Is there a gap in a chain that penalizes one entangled pair state?

Each site of an infinite chain has the states |0⟩, |1⟩, |2⟩, |3⟩, and H = Σhᵢ, where hᵢ acts on 2 consecutive sites as P₁ + P₂, with orthogonal projectors on
P₁: |03⟩ + |11⟩ − 2|20⟩ + 3|32⟩
P₂: |23⟩
Bound Δ, the infimum of the positive spectrum over all finite defects and domain walls between zero-energy states.

All bounds are rounded outwards (lower ones down, upper ones up). The percentage width comes from the printed bounds, as does the percentage after “at least”, which is rounded down.

Up to period 3, the repeating patterns on which no term acts are 0, 2, 3, 01, 12, 13, 001, 013, 021, 122 and 133.

Upper bounds. H maps a finite defect in such patterns only to other shapes and positions of it, and any positive level among these is at least Δ (z is the Bloch phase per step, tried at ±1). A search of hundreds of defects for low levels gave these examples:
- …000 3 222…, …000 11 222… and …000 20 222… form a closed class, which travels in steps of 1. On it 15H = [[10+3z+3z⁻¹,1+3z⁻¹,−2−6z⁻¹], [1+3z,1,−2], [−2−6z,−2,4]]. At z = −1 there are 2 zero modes, and the next level is 3/5.
- …333 2 000…, …333 03 000… and …333 11 000… form a closed class, which travels in steps of 1. On it 15H = [[13−6z−6z⁻¹,3−2z⁻¹,3−2z⁻¹], [3−2z,1,1], [3−2z,1,1]]. At z = 1 there are 2 zero modes, and the next level is 1/5.
- …222 0 333…, …222 11 333… and …222 32 333… form a closed class, which travels in steps of 1. On it 15H = [[5−2z−2z⁻¹,−2+z⁻¹,−6+3z⁻¹], [−2+z,1,3], [−6+3z,3,39]]. At z = 1 there is 1 zero mode, and the next level is (41 − √1441)/30 ≤ 0.1014.
- …333 23 222… reaches more than 1000 shapes. Keeping 3, 10, 40, 200, 1000 of them, always adding the narrowest neighbour (widths up to 3, 4, 7, 24, 113), and minimizing ⟨H²⟩/⟨H⟩, which ignores zero modes, gives Δ ≤ 1.00, 0.0501, 0.0331, 0.0328, 0.0328, the last at z = 1.

On 3 sites, h₁+h₂ splits the strings on which it acts into connected classes:
003 011 020 032 112 202 322: [[1,1,−2,3,0,0,0], [1,1,−2,3,0,0,0], [−2,−2,4,−6,0,0,0], [3,3,−6,10,1,−2,3], [0,0,0,1,1,−2,3], [0,0,0,−2,−2,4,−6], [0,0,0,3,3,−6,9]]/15, eigenvalues 0 (×5), 4/5, 6/5
023 (and 5 more with this spectrum): 1
030 110 200 303 311 320 332: [[1,1,−2,0,0,3,0], [1,1,−2,0,0,3,0], [−2,−2,4,0,0,−6,0], [0,0,0,1,1,−2,3], [0,0,0,1,1,−2,3], [3,3,−6,−2,−2,13,−6], [0,0,0,3,3,−6,9]]/15, eigenvalues 0 (×5), 3/5, 7/5
031 103 111 120 132 201 321: [[1,0,1,0,0,−2,3], [0,1,1,−2,3,0,0], [1,1,2,−2,3,−2,3], [0,−2,−2,4,−6,0,0], [0,3,3,−6,9,0,0], [−2,0,−2,0,0,4,−6], [3,0,3,0,0,−6,9]]/15, eigenvalues 0 (×5), 14/15, 16/15
033 113 203 211 220 232 323: [[1,1,−2,0,0,0,3], [1,1,−2,0,0,0,3], [−2,−2,5,1,−2,3,−6], [0,0,1,1,−2,3,0], [0,0,−2,−2,4,−6,0], [0,0,3,3,−6,24,0], [3,3,−6,0,0,0,24]]/15, characteristic polynomial x³(15x² − 28x + 4)(15x² − 32x + 8), eigenvalues 0 (×3), (14 − 2√34)/15, (16 − 2√34)/15, (14 + 2√34)/15, (16 + 2√34)/15

Lower bounds. Let εₘ be the least nonzero level of m consecutive terms with open ends. Terms more than 1 apart commute, so their products are ≥ 0, and ‖h‖ ≤ 1. Squaring the block and adding its translates, as Knabe did, then gives Δ ≥ (mεₘ − 1)/(m − 1), which no length below makes positive. More flexibly, a semidefinite program makes Σᵢⱼhᵢhⱼ/(m − |i − j|) − γΣhᵢ/m + Y⊗1 − 1⊗Y ≥ 0 on the block, where Y acts on the excited states of m − 1 terms, within each class of strings that they connect. Over all translates Y cancels and only distant products are missing, so H² ≥ γH and Δ ≥ γ.
m | largest matrix | εₘ ≥ | in the class of | unknowns in Y | γ | seconds
2 | 7 | 0.1558 | 033 | 2 | fails (≈ −0.69) | 0.02
3 | 28 | 0.0746 | 0030 | 25 | fails (≈ −0.14) | 0.06
4 | 58 | 0.0493 | 00302 | 281 | fails (≈ −0.0013) | 0.3
5 | 232 | 0.0412 | 003022 | 3237 | 0.0269 | 15

What mattered at m = 5. Each version of that inequality is limited by a worst block state (uncertified), whose products at distance 0, 1, … add up to about the best γ, in units of its energy. With Y = 0 it has 1, 7, 27, 48, 17% of its energy on successive terms, whereas Y forces equal shares.
version | % of its energy in the leading parts of h | products by distance | γ
Y = 0 | P₁: 52, P₂: 48 | 1.000, −1.295, 0.137, 0.005, 0.0001 | none
no products beyond distance 1 | P₁: 56, P₂: 44 | 1.000, −1.237 | none
full | P₁: 56, P₂: 44 | 1.0000, −1.0825, 0.1060, 0.0031, 0.0004 | 0.0269

So 0.0269 ≤ Δ ≤ 0.0328, a width of 18% of the upper bound. The level ε₅ exceeds Δ by at least 25%.